Free energy of a lattice gas with plaquette interactions

Each site of the infinite square lattice is empty (0) or occupied (1). Every 2×2 block has Boltzmann weight 1 with no particle, just an adjacent pair, just a diagonal pair or four particles; 2 with three particles; and is otherwise forbidden. Bound κ = lim Z^(1/N), where Z sums these weights on a rectangle of N sites with free boundaries. The free energy per site is −kT ln κ.

Bounds are rounded outwards (lower ones down, upper ones up), and the gaps between them come from the printed numbers.

Let λₙ and μₙ be the growth factors of Z per row on an open strip and on a cylinder, with rows of n sites. Building Z column by column instead uses a matrix S that is symmetric, because the weights are mirror symmetric. Rayleigh's principle for S, with half of a strip as trial vector, gives κ^(n−m) ≥ λₙ/λₘ for odd m < n, and tr Sⁿ gives κⁿ ≤ μₙ for even n (Calkin–Wilf).

Each growth factor is the top eigenvalue of a transfer matrix T. Rows equivalent under spatial symmetry form one class, as do those joined by a slash, which continue alike. Entry (i, j) sums the weights of all rows of class j that can follow one of class i. Rows that are forbidden, or that nothing can follow, are left out.

Strip of 1, on 0, 1: T = [1 1; 1 1], so λ₁ = 2.
Strip of 2, on 00, 01, 11: T = [1 0 1; 0 2 2; 1 4 1] has the characteristic factor x³ − 4x² − 4x + 8, so λ₂ ≈ 4.4940.
Cylinder of 2, joined both ways round, on 00, 01, 11: T = [1 0 1; 0 2 4; 1 8 1] has the characteristic factor x³ − 4x² − 28x + 32, so μ₂ ≈ 7.2524.
Strip of 3, on 000, 001, 010/101, 011, 111: T = [1 0 0 0 1; 0 1 0 1 2; 0 0 2 4 4; 0 1 4 5 2; 1 4 8 4 1] maps (1, 3, 8, 9, 11) to (12, 34, 96, 102, 124), so 124/11 ≤ λ₃ ≤ 96/8. Numerically, λ₃ ≈ 11.524.
Cylinder of 3, on 000, 001, 011, 111: T = [1 0 0 1; 0 1 1 4; 0 1 9 4; 1 12 12 1] maps (18, 86, 190, 245) to (263, 1256, 2776, 3575), so 3575/245 ≤ μ₃ ≤ 263/18. Numerically, μ₃ ≈ 14.604.
Strip of 4, on 0000, 0001, 0010, 0011, 0101, 0110, 0111, 1001, 1011, 1111: T = [1 0 0 0 0 0 0 0 0 1; 0 1 0 0 0 0 1 0 0 2; 0 0 1 2 0 0 2 0 1 4; 0 0 2 2 0 0 4 0 2 2; 0 0 0 0 2 2 8 0 4 8; 0 0 0 0 4 1 4 1 8 4; 0 1 2 4 8 2 5 2 10 2; 0 0 0 0 0 1 4 1 0 4; 0 0 1 2 4 4 10 0 5 4; 1 4 8 4 16 4 4 4 8 1] maps (10, 28, 69, 75, 193, 164, 219, 78, 210, 276) to (286, 799, 1971, 2136, 5514, 4674, 6241, 2222, 5991, 7862), so 2136/75 ≤ λ₄ ≤ 286/10. Numerically, λ₄ ≈ 28.517.
Cylinder of 4, on 0000, 0001, 0011, 0101, 0111, 1111: T = [1 0 0 0 0 1; 0 1 0 0 1 4; 0 0 2 0 8 4; 0 0 0 2 16 16; 0 1 8 8 25 4; 1 16 16 32 16 1] maps (3, 14, 30, 85, 87, 120) to (123, 581, 1236, 3482, 3589, 4939), so 3482/85 ≤ μ₄ ≤ 581/14. Numerically, μ₄ ≈ 41.166.
Cylinder of 6, on 000000, 000001, 000011, 000101, 000111, 001001, 001011, 001111, 010101, 010111, 011011, 011111, 111111: T = [1 0 0 0 0 0 0 0 0 0 0 0 1; 0 1 0 0 0 0 0 0 0 0 0 1 4; 0 0 1 0 0 0 0 1 0 0 0 8 4; 0 0 0 1 4 0 0 0 0 1 0 12 16; 0 0 0 4 2 0 0 8 0 4 0 24 4; 0 0 0 0 0 1 0 8 0 0 1 8 16; 0 0 0 0 0 0 6 8 0 8 4 40 16; 0 0 1 0 8 4 16 25 0 32 4 40 4; 0 0 0 0 0 0 0 0 2 24 12 96 64; 0 0 0 1 4 0 16 32 8 57 24 108 16; 0 0 0 0 0 1 16 8 8 48 33 72 16; 0 1 8 12 24 4 80 40 32 108 36 57 4; 1 24 24 96 24 48 192 24 128 96 48 24 1], so μ₆ ≈ 252.55.

Each eigenvalue lies between a Rayleigh quotient and the largest ratio (Tv)ᵢ/vᵢ of a positive vector (Collatz–Wielandt), and what follows uses those enclosures unrounded, or the exact values. The table skips some odd n, takes the best m, and gives the least gap so far in ln κ over the estimated entropy, Δ ≈ 0.46 per site.
n | m | κ ≥ | κ ≤ | gap/Δ | time
2 | 1 | 2.2469 | 2.6931 | 39% | <0.01 s
3 | 1 | 2.4003 | – | 25% | <0.01 s
4 | 3 | 2.4746 | 2.5331 | 5.1% | <0.01 s
5 | 3 | 2.5019 | – | 2.7% | <0.01 s
6 | 3 | 2.5009 | 2.5142 | 1.1% | <0.01 s
8 | 5 | 2.5072 | 2.5109 | 0.32% | <0.01 s
10 | 7 | 2.50913 | 2.51021 | 0.094% | 0.01 s
12 | 9 | 2.50973 | 2.51006 | 0.029% | 0.04 s
14 | 11 | 2.509924 | 2.510024 | 0.0087% | 0.1 s
15 | 13 | 2.509987 | – | 0.0032% | 0.1 s
16 | 13 | 2.509983 | 2.510015 | 0.0024% | 0.5 s

Parity matters here: λ₃/λ₂ = 2.564 exceeds κ and μ₃^(1/3) = 2.444 is below κ.

Altogether 2.509987 ≤ κ ≤ 2.510015, so 0.920277 ≤ ln κ ≤ 0.920289. With all weights raised to the powers 1 ∓ 0.01, μ₁₆ gives κ ≤ 2.498407 and κ ≤ 2.521711. As ln κ is convex in that power, chords to κ ≥ 2.509987 bound its slope, the mean log weight per site: 0.4624 ≤ ⟨ln w⟩ ≤ 0.4661. So the entropy has 0.4541 ≤ ln κ − ⟨ln w⟩ ≤ 0.4579.